An SU(N) antiferromagnet on a tetrahedron

Each site has one of N colours A, B, …, and Pᵢⱼ swaps two sites. Enclose the lowest eigenvalue E₀ of
  (a) H = P₁₂ + 2P₁₃ + P₁₄ + 4P₂₃ + P₂₄ + 4P₃₄, with N = 4
  (b) H = P₁₂ + 4P₁₃ + P₁₄ + P₂₃ + 4P₂₄ + P₃₄, with N = 3
  (c) H = 2P₁₂ + P₁₃ + 2P₁₄ + 2P₂₃ + P₂₄ + 2P₃₄, with N = 3
  (d) H = P₁₂ + P₁₃ + P₁₄ + P₂₃ + P₂₄ + P₃₄, with N = 4

Bounds are rounded outwards (lower ones down, upper ones up). Percentages come from the rounded numbers as printed.

(a) Each swap is ±1, so E₀ ≥ −13. A group of sites is classified by Young diagrams of at most N rows, written by their row lengths. The sum of the swaps of a new site with the group equals the content of the new box, its column minus its row (Jucys and Murphy). Too few colours forbid the lowest contents. The swaps of two new sites with a group add up to their two contents minus their own swap, which must be 1 if their boxes share a row and −1 if they share a column. Split H into the left sides of
  (1/2)(P₁₂ + P₁₃ + P₂₄ + P₃₄) ≥ −2: adding 1 and 4 to {2, 3} gives at least −2 − 3 + 1 from (1, 1), −1 + 0 − 1 from (2)
  (1/2)(P₁₂ + P₁₄ + P₂₃ + P₃₄) ≥ −2: adding 1 and 3 to {2, 4} gives at least −2 − 3 + 1 from (1, 1), −1 + 0 − 1 from (2)
  (1/2)(P₁₃ + P₁₄ + P₂₃ + P₂₄) ≥ −2: adding 1 and 2 to {3, 4} gives at least −2 − 3 + 1 from (1, 1), −1 + 0 − 1 from (2)
  P₁₃ + 3P₂₃ + 3P₃₄ ≥ −7
The shared terms add up: 1 + 1/2 + 1/2 = 2 for P₁₃; 3 + 1/2 + 1/2 = 4 for P₂₃, P₃₄; 1/2 + 1/2 = 1 for P₁₂, P₂₄, P₁₄. So E₀ ≥ −13.

For an upper bound, take the antisymmetric states of colours ABCD on sites 1, 2, 3 and 4. A swap is −1 within a group, and between groups its mean is the chance that the two colours agree. So ⟨H⟩ = −1 + 2·(−1) − 1 + 4·(−1) − 1 + 4·(−1) = −13. The bounds meet, so E₀ = −13.

(b) Each swap is ±1, so E₀ ≥ −12. Split H into the left sides of
  P₁₂ + P₁₃ + P₂₄ + P₃₄ ≥ −2: adding 1 and 4 to {2, 3} gives at least 1 − 2 − 1 from (1, 1), −1 + 0 − 1 from (2)
  P₁₃ + P₁₄ + P₂₃ + P₂₄ ≥ −2: adding 1 and 2 to {3, 4} gives at least 1 − 2 − 1 from (1, 1), −1 + 0 − 1 from (2)
  2P₁₃ + 2P₂₄ ≥ −4
Here 2 + 1 + 1 = 4 for P₁₃, P₂₄. So E₀ ≥ −8.

For an upper bound, take the antisymmetric states of colours AB on sites 1 and 3; AC on sites 2 and 4. So ⟨H⟩ = 1/4 + 4·(−1) + 1/4 + 1/4 + 4·(−1) + 1/4 = −7.

Hence −8 ≤ E₀ ≤ −7, a gap of 9.1% of the trial energy's depth below the spectrum's mean (at 4). Numerically (uncertified) E₀ ≈ −8.0000, so the upper bound has all of the slack.

(c) Each swap is ±1, so E₀ ≥ −10. All the swaps within a group add up to the sum of its contents. Split H into the left sides of
  P₁₂ + P₁₄ + P₂₃ + P₃₄ ≥ −2: adding 1 and 3 to {2, 4} gives at least 1 − 2 − 1 from (1, 1), −1 + 0 − 1 from (2)
  P₁₂ + P₁₃ + P₁₄ + P₂₃ + P₂₄ + P₃₄ ≥ −2: the narrowest diagram has contents 0, −1, −2, 1
Here 1 + 1 = 2 for P₁₂, P₁₄, P₂₃, P₃₄. So E₀ ≥ −4.

For an upper bound, take the antisymmetric states of colours ABC on sites 1, 2 and 4; C on site 3. So ⟨H⟩ = 2·(−1) + 1/3 + 2·(−1) + 2·(1/3) − 1 + 2·(1/3) = −10/3 ≤ −3.3333.

Hence −4 ≤ E₀ ≤ −3.3333, a gap of 10% of the trial energy's depth below the spectrum's mean (at 10/3). Numerically E₀ ≈ −4.0000, so the upper bound has all of the slack.

(d) Each swap is ±1, so E₀ ≥ −6. Split H into the left sides of
  (1/2)(P₁₂ + P₁₃ + P₂₄ + P₃₄) ≥ −2: adding 1 and 4 to {2, 3} gives at least −2 − 3 + 1 from (1, 1), −1 + 0 − 1 from (2)
  (1/2)(P₁₂ + P₁₄ + P₂₃ + P₃₄) ≥ −2: adding 1 and 3 to {2, 4} gives at least −2 − 3 + 1 from (1, 1), −1 + 0 − 1 from (2)
  (1/2)(P₁₃ + P₁₄ + P₂₃ + P₂₄) ≥ −2: adding 1 and 2 to {3, 4} gives at least −2 − 3 + 1 from (1, 1), −1 + 0 − 1 from (2)
Here 1/2 + 1/2 = 1 for P₁₂, P₁₃, P₂₄, P₃₄, P₁₄, P₂₃. So E₀ ≥ −6.

For an upper bound, take the antisymmetric states of colours ABCD on sites 1, 2, 3 and 4. So ⟨H⟩ = −1 − 1 − 1 − 1 − 1 − 1 = −6. The bounds meet, so E₀ = −6.